Inner projections for two particles on a 4-sphere, with softened dipolar repulsion

Two spin-½ fermions on the surface of a 4-sphere in ℝ⁵ have H = −½(∇₁² + ∇₂²) + V, with V = 8/(1 + r³) along the chord r, for unit radius. E is the second level of symmetry ³Dᵉ, whose states are functions of r times x₁y₁ − x₂y₂.

Bounds are rounded outwards (lower ones down, upper ones up). Gaps come from the printed numbers.

Write the state as f(r) times the free state with orbital momenta 0 and 2. On f, H = 5 + K + V, and means ⟨…⟩ have the weight r⁵(4 − r²)² on [0, 2]. Here Krᵏ = ¼k(k + 10) rᵏ − k(k + 4) rᵏ⁻², so Kr² = −12 + 6r² and Kr³ = −21r + (39/4)r³. Its levels are 0, 6, 14, 24, … ⟨Krᵏ⟩ = 0 and ⟨r⟩ = 320/231 give ⟨r²⟩ = 2, ⟨r³⟩ = 1280/429, ⟨r⁴⟩ = 32/7, ⟨r⁵⟩ = 1024/143, ⟨r⁶⟩ = 80/7, ⟨r⁷⟩ = 4096/221, ⟨r⁸⟩ = 640/21 and ⟨r⁹⟩ = 16384/323.

Schwarz's inequality gives V ≥ |g⟩⟨g|/⟨g²/V⟩ for any g. Choosing g = (K − ε)f makes this weaker repulsion solvable: it lifts as many of K's levels above ε as the quadratic form G = ⟨fg⟩ + ⟨g²/V⟩ has negative directions. Try f = 1 − (1/2)r², with Kf = 6 − 3r² and 1/V = (1 + r³)/8:
⟨f²⟩ = ⟨1 − r² + (1/4)r⁴⟩ = 1 − 2 + 8/7 = 1/7
⟨(1 + r³)f²⟩ = ⟨1 − r² + r³ + (1/4)r⁴ − r⁵ + (1/4)r⁷⟩ = 2353/3927.
So G = (2353/31416)(ε − 6)² − (1/7)(ε − 6), negative from 6.000 to 7.907. Hence E − 5 ≥ 7.907.

At ε = 8.8, one of two levels must be lifted:
f = 1 + 0.388r² − 0.564r³
g = −13.456 + 11.844r − 1.0864r² − 0.5358r³
⟨fg⟩ ≈ ⟨−13.456 + 11.844r − 6.307328r² + 11.648856r³ − 7.1015392r⁴ + 0.4048392r⁵ + 0.3021912r⁶⟩ ≈ −1.01847
⟨g²/V⟩ ≈ ⟨22.632992 − 39.843216r + 21.189692r² + 21.218593r³ − 41.282187r⁴ + 21.335215r⁵ − 1.378514r⁶ − 1.4389707r⁷ + 0.14552328r⁸ + 0.035885205r⁹⟩ ≈ 1.01835.
G ≈ −0.00012 < 0, so E − 5 ≥ 8.8. Bazley's projection on 2, 3, 4, 8 and 16 of K's eigenfunctions gives 8.373, 8.778, 8.80181, 8.8024413 and 8.802447835.

Building f from the first n of 1, r², r³, …, with Rayleigh–Ritz in the same, encloses E − 5. Gaps are relative to V's shift of this level, about 2.80.
n | lower | upper | gap | time
3 | 8.8003 | 8.8028 | 0.089% | 10 ms
4 | 8.8003 | 8.8028 | 0.089% | 10 ms
6 | 8.8024406 | 8.8024482 | 0.00027% | 20 ms
8 | 8.80244718 | 8.80244786 | 2.4×10⁻⁵% | 40 ms
12 | 8.80244783551 | 8.80244783604 | 1.9×10⁻⁸% | 70 ms
So 13.80244783551 ≤ E ≤ 13.80244783604.